The first gap of a non-separable three-dimensional optical lattice, without searching the zone

An atom in the infinite continuum has H = −(∂x² + ∂y² + ∂z²) + V, of period 2π in each coordinate, with

V = −C₁ − 1.5 C₂ − 1.5 C₃ + 0.6 C₄ − 0.3 C₅ − 0.4 C₆
C₁ = cos x
C₂ = cos y
C₃ = cos z
C₄ = cos 2x
C₅ = cos x cos y
C₆ = cos 2y cos 2z

All quantities are dimensionless, and Eₙ(k) is the nth Bloch level. Bound Δ = min E₂(k) − max E₁(k).

Bounds are rounded outwards (lower ones down, upper ones up). Percentages and bounds on Δ come from the printed numbers.

First compare with separable potentials. For factors in [−1, 1], a product falls short of 1 by at most the sum of their shortfalls, and is at most the mean of their squares. Both bounds are exact at the origin:

−1 + cos x + cos y ≤ C₅ ≤ 1/2 + (1/4) cos 2x + (1/4) cos 2y
−1 + cos 2y + cos 2z ≤ C₆ ≤ 1/2 + (1/4) cos 4y + (1/4) cos 4z
V ≥ V₋ = −0.35 − cos x + 0.525 cos 2x − 1.5 cos y − 0.075 cos 2y − 0.1 cos 4y − 1.5 cos z − 0.1 cos 4z
V ≤ V₊ = 0.7 − 1.3 cos x + 0.6 cos 2x − 1.8 cos y − 0.4 cos 2y − 1.5 cos z − 0.4 cos 2z

Their bands are sums of one-dimensional bands, whose edges are periodic or antiperiodic levels. Leaving out the constants:

axis | V₋: band 1 starts above | V₋: band 2 starts above | V₊: band 1 ends below
x | −0.323 | 0.429 | −0.452
y | −0.731 | 0.657 | −1.053
z | −0.710 | 0.632 | −0.821

So E₁ ≤ 0.7 − 0.452 − 1.053 − 0.821 = −1.626 and, exciting along x, E₂ ≥ −0.35 + 0.429 − 0.731 − 0.71 = −1.362. That proves Δ ≥ 0.264.

Next put walls at x, y, z = ±π. Every Bloch state is allowed by free (Neumann) walls, and every state within hard (Dirichlet) walls obeys any Bloch condition. So at all k, E₂ is at least the second free level N₂, and E₁ at most the first hard level D₁. The box's states separate by parity. Term by term V ≥ −(1×1 + 1.5×1 + 1.5×1 + 0.6×1 + 0.3×1 + 0.4×1) = −5.3, and subdividing the cell proves V ≥ v = −4.36.

The factor cosⁿ(x/2) vanishes on the walls, and has ⟨−∂x²⟩ = n²/(8n − 4) and ⟨cos hx⟩ = n!²/[(n − h)!(n + h)!]. The product with n = 2, 3 and 3 has kinetic energy 1/3 + 9/20 + 9/20, and ⟨C₁⟩ = 2/3, ⟨C₂⟩ = 3/4, ⟨C₃⟩ = 3/4, ⟨C₄⟩ = 1/6, ⟨C₅⟩ = 1/2 and ⟨C₆⟩ = 9/100. So D₁ ≤ −1.769, which with the bound from V₋ gives Δ ≥ 0.407.

N₂ is the least of the second all-even free level and the other parities' lowest ones.

In large bases of sines and cosines, Ritz's method and a Schur complement, with V ≥ −4.36 on the omitted functions, give:

walls | first function | its energy | lowest level | second level
free | 1 | 0 | [−1.885, −1.884] | [0.052, 0.053]
free | sin(z/2) | 1 | [−0.478, −0.477] | –
free | sin(y/2) | 1 | [−0.378, −0.377] | –
free | sin(x/2) | 0.75 | [−1.04303, −1.04302] | –
free | sin(y/2) sin(z/2) | 2 | [0.876, 0.877] | –
free | sin(x/2) sin(z/2) | 1.75 | [0.358, 0.359] | –
free | sin(x/2) sin(y/2) | 1.675 | [0.349, 0.350] | –
free | sin(x/2) sin(y/2) sin(z/2) | 2.675 | [1.607, 1.608] | –
hard | cos(x/2) cos(y/2) cos(z/2) | −1.325 | [−1.83417, −1.83416] | –

So N₂ ≥ −1.04303, from the sin(x/2) level, D₁ ≤ −1.83416, and Δ ≥ 0.79113. Conversely, E₂ ≤ −1.04302 at k = (1/2, 0, 0) and E₁ ≥ −1.83417 at (1/2, 1/2, 1/2), so Δ ≤ 0.79115. Reflected in the walls, a box's states are Bloch states, and here the walls lose nothing within the precision. Smaller bases, with at least one function for each level, fall short of that upper bound on Δ as follows.

kinetic energy up to | free functions | N₂ ≥ | D₁ ≤ | Δ ≥ | relative shortfall | time
1 | 11 | −3.63 | −1.32 | −2.31 | 392% | 31 ms
2.5 | 35 | −2.14 | −1.32 | −0.82 | 204% | 80 ms
5 | 78 | −1.16 | −1.80 | 0.64 | 19% | 34 ms
10 | 184 | −1.0453 | −1.8319 | 0.7866 | 0.58% | 43 ms
20 | 471 | −1.04304 | −1.83414 | 0.79110 | 0.0063% | 86 ms

Moving one pair of walls to 0 and 2π gives N₂ ≥ −1.854 and D₁ ≤ −1.02 for x; N₂ ≥ −1.876 and D₁ ≤ −0.319 for y; N₂ ≥ −1.874 and D₁ ≤ −0.435 for z. Each of these fails to separate the bands.